The hyperfine ground state of an organic triplet with 13 nuclei

A spin 1, S₁, has H = Σ A S₁·I (model values, MHz) with 1 × ¹⁴N (I = 1, A = 40), 4 × ¹H (I = 1/2, A = 6), 2 × ¹³C (I = 1/2, A = 3), 2 × ¹H (I = 1/2, A = 2) and 4 × ¹H (I = 1/2, A = 1). Bound the lowest energy E₀.

Bounds are rounded outwards (lower ones down, upper ones up), term by term in the sums for δ. Errors come from the printed bounds.

E₀ is at least the sum of the minima of H's parts, and for spins a ≤ b a dot product lies between −a(b+1) and ab. Nucleus by nucleus, E₀ ≥ −40×1×(1 + 1) − 4×6×(1/2)×(1 + 1) − 2×3×(1/2)×(1 + 1) − 2×2×(1/2)×(1 + 1) − 4×1×(1/2)×(1 + 1) = −118.

Call the groups' total spins S₂ to S₆. A star of bonds has no sign problem, so by Perron–Frobenius the ground state has each at its largest size, K = 1 for S₂, 4×1/2 = 2 for S₃, 2×1/2 = 1 for S₄, 2×1/2 = 1 for S₅ and 4×1/2 = 2 for S₆. Lieb–Mattis gives its total spin, S = |1 + 2 + 1 + 1 + 2 − 1| = 6. The collinear state gives E₀ ≤ −1×(40×1 + 6×2 + 3×1 + 2×1 + 1×2) = −59, and group by group E₀ ≥ −40×1×(1 + 1) − 6×1×(2 + 1) − 3×1×(1 + 1) − 2×1×(1 + 1) − 1×1×(2 + 1) = −111.

Slice the couplings into nested layers, each with one coupling to a sum of spins S(…):
  34 S₁·S₂ ≥ −34×1×(1 + 1) = −68
  3 S₁·S(2,3) ≥ −3×1×(3 + 1) = −12
  S₁·S(2,3,4) ≥ −1×1×(4 + 1) = −5
  S₁·S(2,3,4,5) ≥ −1×1×(5 + 1) = −6
  S₁·S(2…6) ≥ −1×1×(7 + 1) = −8
So E₀ ≥ −99.

Split S₁ into 2 spins 1/2, and minimize each alone. For spin 1/2 and A > 0 the ground state has every group up and the central spin down, mixed with single flip-flops. Its energy is −ΣAK/2 − δ, where the secular equation reads δ = Σ A²K/(2ΣAK + 2δ − A). Here 2ΣAK = 118 and A²K = 40²×1 = 1600, 6²×2 = 72, 3²×1 = 9, 2²×1 = 4, 1²×2 = 2. The right side falls with δ, so upper and lower bounds alternate, starting from half the largest A:
  δ ≤ 20 gives δ ≥ 1600/118 + 72/152 + 9/155 + 4/156 + 2/157 ≥ 13.55 + 0.47 + 0.05 + 0.02 + 0.01 = 14.1
  δ ≥ 14.1 gives δ ≤ 1600/106.2 + 72/140.2 + 9/143.2 + 4/144.2 + 2/145.2 ≤ 15.07 + 0.52 + 0.07 + 0.03 + 0.02 = 15.71
  δ ≤ 15.71 gives δ ≥ 1600/109.42 + 72/143.42 + 9/146.42 + 4/147.42 + 2/148.42 ≥ 14.622 + 0.502 + 0.061 + 0.027 + 0.013 = 15.225
  δ ≥ 15.225 gives δ ≤ 1600/108.45 + 72/142.45 + 9/145.45 + 4/146.45 + 2/147.45 ≤ 14.754 + 0.506 + 0.062 + 0.028 + 0.014 = 15.364
So E₀ ≥ −2×(118/4 + 15.364) = −89.728.

From above, couple spins of sizes a and b to c (a ⊗ b → c), step by step. In a coupled state Sᵢ acts as gᵢS(X) (projection theorem), with g = 1 at first. Joining X to Y adds the energy G times the product S(X)·S(Y), where G = Σ A gᵢgⱼ over the bonds between them:
  S₄ with S₅, 1 ⊗ 1 → 0: product (0 − 2 − 2)/2 = −2, G = 0, energy 0.
  S₁ with S₂, 1 ⊗ 1 → 0: product (0 − 2 − 2)/2 = −2, G = 40, energy −80.
  S₃ with S₆, 2 ⊗ 2 → 0: product (0 − 6 − 6)/2 = −6, G = 0, energy 0.
So E₀ ≤ −80, with S = 0.

Diagonalizing 21 states certifies −86.891 ≤ E₀ ≤ −86.890 MHz. Measured from the upper end, and relative to the 27.89 that it gains below the collinear state, the errors are 112% for nuclei, 86% for groups, 43% for layers, 10% for δ and 25% for the coupled state. At total Sᶻ = 6, ⟨Sᶻ⟩ ≈ −0.503 for S₁, 0.531 for S₂, 1.977 for S₃, 0.997 for S₄, 0.999 for S₅ and 1.999 for S₆.